The first gap of a non-separable two-dimensional optical lattice, without searching the zone

An atom in the infinite continuum has H = −(∂x² + 2∂y²) + V, of period 2π in each coordinate, with

V = −1.5 C₁ − 1.5 C₂ + 0.6 C₃ − 0.2 C₄
C₁ = cos x
C₂ = cos y
C₃ = cos x cos y
C₄ = cos 2y

All quantities are dimensionless, and Eₙ(k) is the nth Bloch level. Bound Δ = min E₂(k) − max E₁(k).

Bounds are rounded outwards (lower ones down, upper ones up). Percentages and bounds on Δ come from the printed numbers.

First compare with separable potentials. For factors in [−1, 1], a product falls short of 1 by at most the sum of their shortfalls, and is at most the mean of their squares. Both bounds are exact at the origin:

−1 + cos x + cos y ≤ C₃ ≤ 1/2 + (1/4) cos 2x + (1/4) cos 2y
V ≥ V₋ = −0.6 − 0.9 cos x − 0.9 cos y − 0.2 cos 2y
V ≤ V₊ = 0.3 − 1.5 cos x + 0.15 cos 2x − 1.5 cos y − 0.05 cos 2y

Their bands are sums of one-dimensional bands, whose edges are periodic or antiperiodic levels. Leaving out the constants:

axis | V₋: band 1 starts above | V₋: band 2 starts above | V₊: band 1 ends below
x | −0.319 | 0.576 | −0.658
y | −0.203 | 0.914 | −0.374

So E₁ ≤ 0.3 − 0.658 − 0.374 = −0.732 and, exciting along x, E₂ ≥ −0.6 + 0.576 − 0.203 = −0.227. That proves Δ ≥ 0.505.

Next put walls at x, y = ±π. Every Bloch state is allowed by free (Neumann) walls, and every state within hard (Dirichlet) walls obeys any Bloch condition. So at all k, E₂ is at least the second free level N₂, and E₁ at most the first hard level D₁. The box's states separate by parity. Term by term V ≥ −(1.5×1 + 1.5×1 + 0.6×1 + 0.2×1) = −3.8, and subdividing the cell proves V ≥ v = −2.61.

The factor cosⁿ(x/2) vanishes on the walls, and has ⟨−∂x²⟩ = n²/(8n − 4) and ⟨cos hx⟩ = n!²/[(n − h)!(n + h)!]. The product with n = 2 and 2 has kinetic energy 1/3 + 2/3, and ⟨C₁⟩ = 2/3, ⟨C₂⟩ = 2/3, ⟨C₃⟩ = 4/9 and ⟨C₄⟩ = 1/6. So D₁ ≤ −0.766, which with the bound from V₋ gives Δ ≥ 0.539.

N₂ is the least of the second all-even free level and the other parities' lowest ones. To see how one is bounded, take the lowest that is odd only in x.

function | kinetic energy t | mean square
f₁ = sin(x/2) | 0.25 | 1/2
f₂ = sin(3x/2) | 2.25 | 1/2
f₃ = sin(x/2) cos y | 2.25 | 1/4
f₄ = sin(3x/2) cos y | 4.25 | 1/4
f₅ = sin(x/2) cos 2y | 8.25 | 1/4
f₆ = sin(3x/2) cos 2y | 10.25 | 1/4
f₇ = sin(x/2) cos 3y | 18.25 | 1/4

C₁f₁ = −(1/2) f₁ + (1/2) f₂
C₂f₁ = f₃
C₃f₁ = −(1/2) f₃ + (1/2) f₄
C₄f₁ = f₅
Vf₁ = 0.75 f₁ − 0.75 f₂ − 1.8 f₃ + 0.3 f₄ − 0.2 f₅
C₁f₃ = −(1/2) f₃ + (1/2) f₄
C₂f₃ = (1/2) f₁ + (1/2) f₅
C₃f₃ = −(1/4) f₁ + (1/4) f₂ − (1/4) f₅ + (1/4) f₆
C₄f₃ = (1/2) f₃ + (1/2) f₇
Vf₃ = −0.9 f₁ + 0.15 f₂ + 0.65 f₃ − 0.75 f₄ − 0.9 f₅ + 0.15 f₆ − 0.1 f₇

Orthogonal to f₁ and f₃, H ≥ t + v ≥ 2.25 − 2.61 = −0.36. So E = −0.74 is a lower bound if the Schur complement of H − E on f₁ and f₃ is nonnegative. Each other function lowers that by at most the product of its couplings over t + v − E, which leaves 1/2 × [[a, b], [b, c]], with
a = 1.74 − 0.5625/0.38 − 0.045/2.38 − 0.02/6.38 ≥ 0.237
c = 1.82 − 0.0225/0.38 − 0.28125/2.38 − 0.405/6.38 − 0.01125/8.38 − 0.005/16.38 ≥ 1.577
|b| = |−0.9 + 0.1125/0.38 + 0.1125/2.38 − 0.09/6.38| ≤ 0.571
As a > 0 and ac ≥ b², this level is at least −0.74. That is no better than the −0.227 from V₋.

In large bases of sines and cosines, Ritz's method and a Schur complement, with V ≥ −2.61 on the omitted functions, give:

walls | first function | its energy | lowest level | second level
free | 1 | 0 | [−1.000, −0.999] | [0.837, 0.838]
free | sin(y/2) | 1.25 | [0.269, 0.270] | –
free | sin(x/2) | 1 | [0.11293, 0.11294] | –
free | sin(x/2) sin(y/2) | 2.4 | [1.733, 1.734] | –
hard | cos(x/2) cos(y/2) | −0.6 | [−0.82719, −0.82718] | –

So N₂ ≥ 0.11293, from the sin(x/2) level, D₁ ≤ −0.82718, and Δ ≥ 0.94011. Conversely, E₂ ≤ 0.11294 at k = (1/2, 0) and E₁ ≥ −0.82719 at (1/2, 1/2), so Δ ≤ 0.94013. Reflected in the walls, a box's states are Bloch states, and here the walls lose nothing within the precision. Smaller bases, with at least one function for each level, fall short of that upper bound on Δ as follows.

kinetic energy up to | free functions | N₂ ≥ | D₁ ≤ | Δ ≥ | relative shortfall | time
1 | 5 | −1.69 | −0.59 | −1.10 | 217% | 13 ms
2.5 | 9 | −0.21 | −0.59 | 0.38 | 60% | 24 ms
5 | 16 | 0.093 | −0.820 | 0.913 | 2.9% | 18 ms
10 | 28 | 0.1123 | −0.8246 | 0.9369 | 0.34% | 27 ms
20 | 51 | 0.11293 | −0.82716 | 0.94009 | 0.0043% | 33 ms

Moving one pair of walls to 0 and 2π gives N₂ ≥ −0.979 and D₁ ≤ 0.206 for x; N₂ ≥ −0.853 and D₁ ≤ 0.279 for y. Each of these fails to separate the bands.